Magnetization curves of an Ising model on the stacked triangular lattice, with J₁, J₂, J₃, J₃′ and J₅

The infinite stacked triangular lattice consists of the integer points (x, y, z), with metric R² = x² + xy + y² + 2z². Each site has a spin σ = ±1, and H = Σ J σᵢσⱼ, counting each pair once, with couplings labelled by symmetry class.

class | R² | example | pairs per site
1 | 1 | (0,0,0) to (1,0,0) | 3
2 | 2 | (0,0,0) to (0,0,1) | 1
3 | 3 | (0,0,0) to (1,0,1), Δz = ±1 | 6
3′ | 3 | (0,0,0) to (1,1,0), Δz = 0 | 3
5 | 5 | (0,0,0) to (1,1,1) | 6

Bound the least energy per site E₀ at each magnetization M from 0 to 1/2, for (J₁, J₂, J₃, J₃′, J₅) = (10, 7, 1, 2, 3).

With spatial averages M = ⟨σ⟩ and C = ⟨σᵢσⱼ⟩, the energy per site is E = 3J₁C₁ + J₂C₂ + 6J₃C₃ + 3J₃′C₃′ + 6J₅C₅. An inequality that holds in every state of a small cluster can be averaged over all the cluster's symmetry images. That makes it a linear constraint on these moments in any configuration, periodic or not. Below, a, b, c, … are the values on a cluster's sites, in order, and brackets give the classes of their pairs. Coexisting domains of two structures attain the chord between their points (M, E). Kanamori's method proves a chord to be E₀ by writing E minus the chord as a sum of nonnegative terms.

For (10, 7, 1, 2, 3), E = 30C₁ + 7C₂ + 6C₃ + 6C₃′ + 18C₅. A search of periodic cells suggests these structures, with moments (M, C₁, C₂, C₃, C₃′, C₅):
I: σ = −1 only where 2x − 2y + 3z ≡ 0, 1, 2 mod 6 (6-site cell); (0, −1/3, −1, 1/3, 1, −1); E = −27
II: σ = −1 only at (0,0,0), (2,0,0), (3,0,0), (0,1,0), (1,2,0), (0,3,0), (1,0,1), (2,1,1), (0,2,1), (1,3,1), with periods (0,0,2), (2,2,0), (−2,4,0) (24-site cell); (1/6, −1/3, −2/3, 1/3, 2/3, −2/3); E = −62/3
III: σ = −1 only where x − y + 4z ≡ 0, 2, 5 mod 8 (8-site cell); (1/4, −1/3, −1/2, 1/3, 2/3, −1/2); E = −33/2
IV: σ = −1 only where x − y − z ≡ 0 mod 3 (3-site cell); (1/3, −1/3, −1/3, 1/3, 1, −1/3); E = −31/3
V: σ = −1 only where 2x + y + 2z ≡ 0 mod 4 (4-site cell); (1/2, 0, 0, 1/3, 1/3, 0); E = 4

On the pair a (0,0,0), b (1,1,1) [in class 5], L₁ = ⟨(1−a)(1−b)⟩ = 1 − 2M + C₅ ≥ 0.
On (0,0,0), (0,0,1) [in class 2], L₂ = ⟨(1−a)(1−b)⟩ = 1 − 2M + C₂ ≥ 0.
On the equilateral triangle a (0,0,0), b (1,0,0), c (0,1,0) [all pairs in class 1], ⟨(a+b+c)²⟩ = 3 + 6C₁ ≥ 1, as the sum is odd, so L₃ = 1 + 3C₁ ≥ 0.
On the tetrahedron a (0,0,0), b (1,1,0), c (2,−1,1), d (0,0,1) [ad in class 2; ab, cd in 3′; ac, bc, bd in 5], ⟨(a+b+c+d−1)²⟩ = 5 − 8M + 2C₂ + 4C₃′ + 6C₅ ≥ 1, so L₄ = 2 − 4M + C₂ + 2C₃′ + 3C₅ ≥ 0.
On the octahedron a (0,0,0), b (1,0,0), c (0,1,0), d (1,0,1), e (0,1,1), f (1,1,1) [ab, ac, bc, de, df, ef in 1; bd, ce in 2; ad, ae, be, bf, cd, cf in 3; af in 5], ⟨(a+b+c+d+e+f−1)²⟩ = 7 − 12M + 12C₁ + 4C₂ + 12C₃ + 2C₅ ≥ 1, so L₅ = 3 − 6M + 6C₁ + 2C₂ + 6C₃ + C₅ ≥ 0.
Chord I–II is exact, as E − (38M − 27) = 8L₁ + 2L₂ + 8L₃ + 3L₄ + L₅ ≥ 0.
On a (0,0,−1), b (1,1,−1), c (2,−1,0), d (0,0,0), e (1,0,0), f (0,1,0), g (1,1,0), k (−1,2,0), l (0,0,1), m (1,1,1), add these lines, whose means follow the arrows:
  −2(e + f) − 5(a + b + l + m) − 6(c + d + g + k) → −48M
  4ef + 2(ce + de + df + eg + fg + fk) → 16C₁
  2(ad + bg + dl + gm) → 8C₂
  3(ab + lm) + 2(cd + cg + dg + dk + gk) → 16C₃′
  2(ac + ag + ak + bc + bd + bk + cl + cm + dm + gl + kl + km) → 24C₅
Over 2¹⁰ states the least sum is −24, so L₆ = 3 − 6M + 2C₁ + C₂ + 2C₃′ + 3C₅ ≥ 0.
On a cluster of 16 sites, optimized weights (not listed), checked on all 2¹⁶ states, give L₇ = 24 − 42M + 27C₁ + 6C₂ − 3C₃ + 9C₃′ + 13C₅ ≥ 0.
Chord II–III is not proved: E − (50M − 379/13) = 8L₁ + (11/13)L₂ + (36/13)L₃ + (16/13)L₅ + (12/13)L₆ + (6/13)L₇ ≥ 0 falls 2/13 short, at moments (5/26, −1/3, −8/13, 1/3, 25/39, −8/13) for which no structure was found.
On the rhombus a (0,0,0), b (1,0,0), c (0,1,0), d (1,1,0) [ab, ac, bc, bd, cd in 1; ad in 3′], ⟨(a+b+c+d−1)²⟩ = 5 − 8M + 10C₁ + 2C₃′ ≥ 1, so L₈ = 2 − 4M + 5C₁ + C₃′ ≥ 0.
On a (0,0,0), b (1,0,0), c (−1,1,0), d (0,1,0), e (1,1,0), f (0,0,1), g (1,0,1), add:
  −2d − 3(c + e) − 4(a + b + f + g) → −24M
  2(ab + ac + be + fg) + ad + bd + cd + de → 12C₁
  2(af + bg) → 4C₂
  2(ag + bf) + cf + df + dg + eg → 8C₃
  ae + bc → 2C₃′
  2(cg + ef) → 4C₅
Over 2⁷ states the least sum is −10, so L₉ = 5 − 12M + 6C₁ + 2C₂ + 4C₃ + C₃′ + 2C₅ ≥ 0.
On a (0,0,0), b (1,0,0), c (0,1,0), d (1,1,0), e (0,0,1), f (1,0,1), g (0,1,1), k (1,1,1), add:
  −3(b + c + f + g) − 6(a + d + e + k) → −36M
  2(ab + ac + bd + cd + ef + eg + fk + gk) → 16C₁
  2(ae + dk) + bf + cg → 6C₂
  −2(bg + cf) → −4C₃
  2(ad + ek) → 4C₃′
  2(ak + de) → 4C₅
Over 2⁸ states the least sum is −18, so L₁₀ = 9 − 18M + 8C₁ + 3C₂ − 2C₃ + 2C₃′ + 2C₅ ≥ 0.
Chord III–IV is exact, as E − (74M − 35) = 12L₁ + 2L₈ + 2L₉ + L₁₀ ≥ 0.
On (0,0,0), (1,0,0) [in class 1], L₁₁ = ⟨(1−a)(1−b)⟩ = 1 − 2M + C₁ ≥ 0.
On a (0,0,0), b (1,0,0), c (0,1,0), d (1,1,0), e (0,0,1) [ab, ac, bc, bd, cd in 1; ae in 2; be, ce in 3; ad in 3′; de in 5], ⟨(a+b+c+d+e−2)²⟩ = 9 − 20M + 10C₁ + 2C₂ + 4C₃ + 2C₃′ + 2C₅ ≥ 1, so L₁₂ = 4 − 10M + 5C₁ + C₂ + 2C₃ + C₃′ + C₅ ≥ 0.
Chord IV–V is exact, as E − (86M − 39) = 12L₁ + L₁₀ + 2L₁₁ + 4L₁₂ ≥ 0.

So in a field, with energy E − hM, M = 0 for 0 < h < 38 and M = 1/3 for 74 < h < 86. This leaves out the structures next to an unproved chord. A linear program at fixed M also bounds E₀, starting from the range that the one-site moment leaves each term alone (Fréchet's inequalities). The table gives its bound at the M of I, II, III, IV and V as larger clusters are admitted, and the worst gap there, relative to the 27 by which I beats a random arrangement with the same M, which has E = 0.

M | 0 | 1/6 | 1/4 | 1/3 | 1/2 | gap
each term alone (Fréchet) | −67 | −134/3 | −67/2 | −67/3 | 0 | 148%
plus L on ≤ 3 sites | −47 | −104/3 | −57/2 | −67/3 | 0 | 74%
plus L on ≤ 4 sites | −35 | −80/3 | −43/2 | −43/3 | 0 | 30%
plus L on ≤ 5 sites | −33 | −68/3 | −17 | −31/3 | 3 | 22%
plus L on ≤ 6 sites | −27 | −62/3 | −167/10 | −31/3 | 3 | 3.7%
plus L on ≤ 7 sites | −27 | −62/3 | −331/20 | −31/3 | 3 | 3.7%
plus L on ≤ 8 sites | −27 | −62/3 | −33/2 | −31/3 | 4 | 0
plus L on ≤ 10 sites | −27 | −62/3 | −33/2 | −31/3 | 4 | 0
plus L on ≤ 16 sites | −27 | −62/3 | −33/2 | −31/3 | 4 | 0

The searches whose results were kept took 3 s.